Free energy of the repulsive lattice gas on the square lattice

The infinite square lattice has a site at each integer (x,y). Bonds join sites that differ by (1,0) or (0,1). Each site holds n = 0 or 1 particles. The Boltzmann weight has a factor (1/10)^(nᵢnⱼ) for each bond and 2^nᵢ for each site. Bound κ = lim Z^(1/N), where Z sums these weights on a rectangle of N sites with free boundaries. The free energy per site is −kT ln κ.

Bounds are rounded outwards (lower ones down, upper ones up), and the gaps between them come from the printed numbers.

Let λₙ and μₙ be the growth factors of Z per row on an open strip and on a cylinder, with rows of n sites. Building Z column by column instead uses a matrix S that is symmetric, because the weights are mirror symmetric. Rayleigh's principle for S, with half of a strip as trial vector, gives κ^(n−m) ≥ λₙ/λₘ for odd m < n, and tr Sⁿ gives κⁿ ≤ μₙ for even n (Calkin–Wilf).

Each growth factor is the top eigenvalue of a transfer matrix T. Rows equivalent under spatial symmetry form one class. Entry (i, j) sums the weights of all rows of class j that can follow one of class i.

Strip of 1, on 0, 1: 5T = [5 10; 5 1], so λ₁ = (3 + 3√6)/5 ≈ 2.0697.
Strip of 2, on 00, 01, 11: 250T = [250 1000 100; 250 550 10; 250 100 1] maps (3, 2, 1) to (2850, 1860, 951), so 1860/2 ≤ 250λ₂ ≤ 951. Numerically, λ₂ ≈ 3.7500.
Cylinder of 2, joined both ways round, on 00, 01, 11: 2500T = [2500 10000 100; 2500 5500 10; 2500 1000 1] maps (3, 2, 1) to (27600, 18510, 9501), so 27600/3 ≤ 2500μ₂ ≤ 9501. Numerically, μ₂ ≈ 3.6943.
Strip of 3, on 000, 001, 010, 011, 101, 111: 12500T = [12500 50000 25000 10000 50000 1000; 12500 27500 25000 5500 5000 100; 12500 50000 2500 1000 50000 100; 12500 27500 2500 550 5000 10; 12500 5000 25000 1000 500 10; 12500 5000 2500 100 500 1] maps (54, 33, 41, 21, 22, 11) to (4671000, 2834100, 3549600, 1806660, 1897110, 955611), so 2834100/33 ≤ 12500λ₃ ≤ 955611/11. Numerically, λ₃ ≈ 6.9008.
Cylinder of 3, on 000, 001, 011, 111: 125000T = [125000 750000 150000 1000; 125000 525000 60000 100; 125000 300000 10500 10; 125000 75000 1500 1] maps (4, 3, 2, 1) to (3051000, 2195100, 1421010, 728001), so 1421010/2 ≤ 125000μ₃ ≤ 3051000/4. Numerically, μ₃ ≈ 5.8979.

Each eigenvalue lies between a Rayleigh quotient and the largest ratio (Tv)ᵢ/vᵢ of a positive vector (Collatz–Wielandt), and what follows uses those enclosures unrounded, or the exact values. The table skips some odd n, takes the best m, and gives the least gap so far in ln κ over the estimated entropy, Δ ≈ 0.461 per site.
n | m | κ ≥ | κ ≤ | gap/Δ | time
2 | 1 | 1.8118 | 1.9221 | 13% | <0.01 s
3 | 1 | 1.8259 | – | 11% | <0.01 s
4 | 3 | 1.8366 | 1.8468 | 1.2% | <0.01 s
5 | 3 | 1.8368 | – | 1.2% | <0.01 s
6 | 5 | 1.8370 | 1.8389 | 0.22% | <0.01 s
8 | 7 | 1.83703 | 1.83746 | 0.051% | <0.01 s
10 | 9 | 1.83703 | 1.83714 | 0.013% | 0.01 s
12 | 11 | 1.837031 | 1.837060 | 0.0034% | 0.04 s
14 | 13 | 1.8370311 | 1.8370393 | 0.00097% | 0.2 s
16 | 15 | 1.8370311 | 1.8370335 | 0.00028% | 0.8 s

Parity matters here: λ₃/λ₂ = 1.8402 exceeds κ and μ₃^(1/3) = 1.807 is below κ.

Altogether 0.6081507 ≤ ln κ ≤ 0.6081521. With all weights raised to the powers 1 ∓ 0.005, μ₁₆ gives κ ≤ 1.8356863 and κ ≤ 1.8383892. As ln κ is convex in that power, chords to κ ≥ 1.8370311 bound its slope, the mean log weight per site: 0.1464 ≤ ⟨ln w⟩ ≤ 0.1479. So the entropy has 0.4602 ≤ ln κ − ⟨ln w⟩ ≤ 0.4618.